Bottom of the lowest band, from local energies, in a base-centred orthorhombic lattice with space group C222₁

A particle in the infinite continuum has H = −∇² + V, where

V = 0.8 C₁ − 1.5 C₂ + 1.5 C₃
C₁ = cos x cos y
C₂ = cos x sin y sin z
C₃ = sin x cos y cos z

The coordinates are the phases bᵢ·r of the conventional cell's reciprocal basis, so ∇² = ∂x² + 1.5∂y² + 2∂z², with energies in units of ħ²b₁²/2m. Reciprocal vectors G = (h, j, l) have integer entries with h + j even, and |G|² = h² + 1.5j² + 2l². Bound the least energy E₀, which is measured from V's mean.

Bounds and percentage ranges are rounded outwards (lower limits down, upper ones up). Percentages come from the printed numbers.

Term by term V ≥ −(0.8×1 + 1.5×1 + 1.5×1) = −3.8, and subdividing the cell proves V ≥ v = −1.71. To improve on E₀ ≥ −1.71, write H = (∇ + ∇S)†·(∇ + ∇S) + ε, with S real and periodic. Here ε = V + ∇²S − |∇S|² is the local energy of exp(−S). The first term is nonnegative and annihilates exp(−S), so min ε ≤ E₀ ≤ max ε (Barta).

Build S from C₁, C₂ and C₃. Each symmetrized wave C below has −∇²C = tC, so its coefficient in ∇Cᵢ·∇Cⱼ is that in CᵢCⱼ times (tᵢ + tⱼ − t)/2.

wave | t | size at most
C₁ | 2.5 | 1
C₂ | 4.5 | 1
C₃ | 4.5 | 1
C₄ = cos 2x | 4 | 1
C₅ = sin 2x cos z | 6 | 1
C₆ = cos 2y | 6 | 1
C₇ = sin 2y sin z | 8 | 1
C₈ = cos 2z | 8 | 1
C₉ = cos 2x cos 2y | 10 | 1
C₁₀ = cos 2x sin 2y sin z | 12 | 1
C₁₁ = sin 2x cos 2y cos z | 12 | 1
C₁₂ = cos 2x cos 2z | 12 | 1
C₁₃ = cos 2y cos 2z | 14 | 1
C₁₄ = cos 2x cos 2y cos 2z | 18 | 1
C₁₅ = sin 2x sin 2y sin 2z | 18 | 1

C₁² = 1/4 + (1/4) C₄ + (1/4) C₆ + (1/4) C₉, so |∇C₁|² = 5/8 + (1/8) C₄ − (1/8) C₆ − (5/8) C₉
C₁C₂ = (1/4) C₇ + (1/4) C₁₀, so ∇C₁·∇C₂ = −(1/8) C₇ − (5/8) C₁₀
C₁C₃ = (1/4) C₅ + (1/4) C₁₁, so ∇C₁·∇C₃ = (1/8) C₅ − (5/8) C₁₁
C₂² = 1/8 + (1/8) C₄ − (1/8) C₆ − (1/8) C₈ − (1/8) C₉ − (1/8) C₁₂ + (1/8) C₁₃ + (1/8) C₁₄, so |∇C₂|² = 9/16 + (5/16) C₄ − (3/16) C₆ − (1/16) C₈ + (1/16) C₉ + (3/16) C₁₂ − (5/16) C₁₃ − (9/16) C₁₄
C₂C₃ = (1/8) C₁₅, so ∇C₂·∇C₃ = −(9/16) C₁₅
C₃² = 1/8 − (1/8) C₄ + (1/8) C₆ + (1/8) C₈ − (1/8) C₉ − (1/8) C₁₂ + (1/8) C₁₃ − (1/8) C₁₄, so |∇C₃|² = 9/16 − (5/16) C₄ + (3/16) C₆ + (1/16) C₈ + (1/16) C₉ + (3/16) C₁₂ − (5/16) C₁₃ + (9/16) C₁₄

For S = s₁C₁ + s₂C₂ + s₃C₃, ε has mean −0.625 s₁² − 0.5625 s₂² − 0.5625 s₃², and its terms include C₁ times 0.8 − 2.5 s₁, C₂ times −1.5 − 4.5 s₂ and C₃ times 1.5 − 4.5 s₃.

The coefficients 0.32, −1/3 and 1/3 would make ∇²S cancel V. Tuned for a term-by-term estimate, S = 0.32 C₁ − 0.33 C₂ + 0.33 C₃ gives
ε = −0.1865125 − 0.015 C₂ + 0.015 C₃ − 0.0128 C₄ − 0.0264 C₅ + 0.0128 C₆ − 0.0264 C₇ + 0.0503875 C₉ − 0.132 C₁₀ + 0.132 C₁₁ − 0.0408375 C₁₂ + 0.0680625 C₁₃ − 0.1225125 C₁₅.
The waves add up to at most 0.6542 in size, so E₀ ≥ −0.841.

Tuned for the true minimum, S = 0.25 C₁ − 0.29 C₂ + 0.3 C₃ gives
ε = −0.13699375 + 0.175 C₁ − 0.195 C₂ + 0.15 C₃ − 0.00596875 C₄ − 0.01875 C₅ + 0.00670625 C₆ − 0.018125 C₇ − 0.00036875 C₈ + 0.02818125 C₉ − 0.090625 C₁₀ + 0.09375 C₁₁ − 0.03264375 C₁₂ + 0.05440625 C₁₃ − 0.00331875 C₁₄ − 0.097875 C₁₅.
Subdivision proves −0.370 ≤ ε ≤ 0.27 everywhere.

Since min ε is concave in S, it can be maximized numerically, and then proved by subdivision. The listed waves join S in order of their terms' sizes in the last ε above. The shortfall is measured from the upper end of −0.18413 ≤ E₀ ≤ −0.18412, which Ritz's method and a Schur complement give in 561 fully symmetric functions (the ground state is positive, so it has that symmetry).

waves in S | rounded coefficients of C₁, C₂, C₃ | E₀ ≥ | relative shortfall | time
C₁, C₂ and C₃ | 0.24, −0.29, 0.30 | −0.367 | 99% | 0.1 s
+ C₁₁, C₁₅ | 0.27, −0.30, 0.31 | −0.323 | 75% | 0.3 s
+ C₁₀, C₁₂, C₁₃ | 0.29, −0.32, 0.33 | −0.255 | 38% | 0.6 s
+ C₄, C₅, C₆, C₇, C₈, C₉, C₁₄ | 0.31, −0.33, 0.32 | −0.206 | 12% | 2.4 s
+ 15 more from the previous row's ε | 0.31, −0.33, 0.33 | −0.1919 | 4.2% | 0.9 s

Add one wave to C₁, C₂ and C₃ and optimize again, for six of the twelve others. C₉ with a rounded coefficient of 0.0058 gives E₀ ≥ −0.352 (removing 8.2% of the shortfall), C₁₁ with 0.0098 gives −0.335 (17%), C₁₂ with −0.0043 gives −0.354 (7.1%) and C₁₃ with 0.0039 gives −0.354 (7.1%). C₁₀ and C₁₅ each remove little or nothing.

Second-order perturbation theory gives −0.8²×(1/4)/2.5 − 1.5²×(1/8)/4.5 − 1.5²×(1/8)/4.5 ≈ −0.1890, which is provably too low, by 2.6% to 2.7% of |E₀|.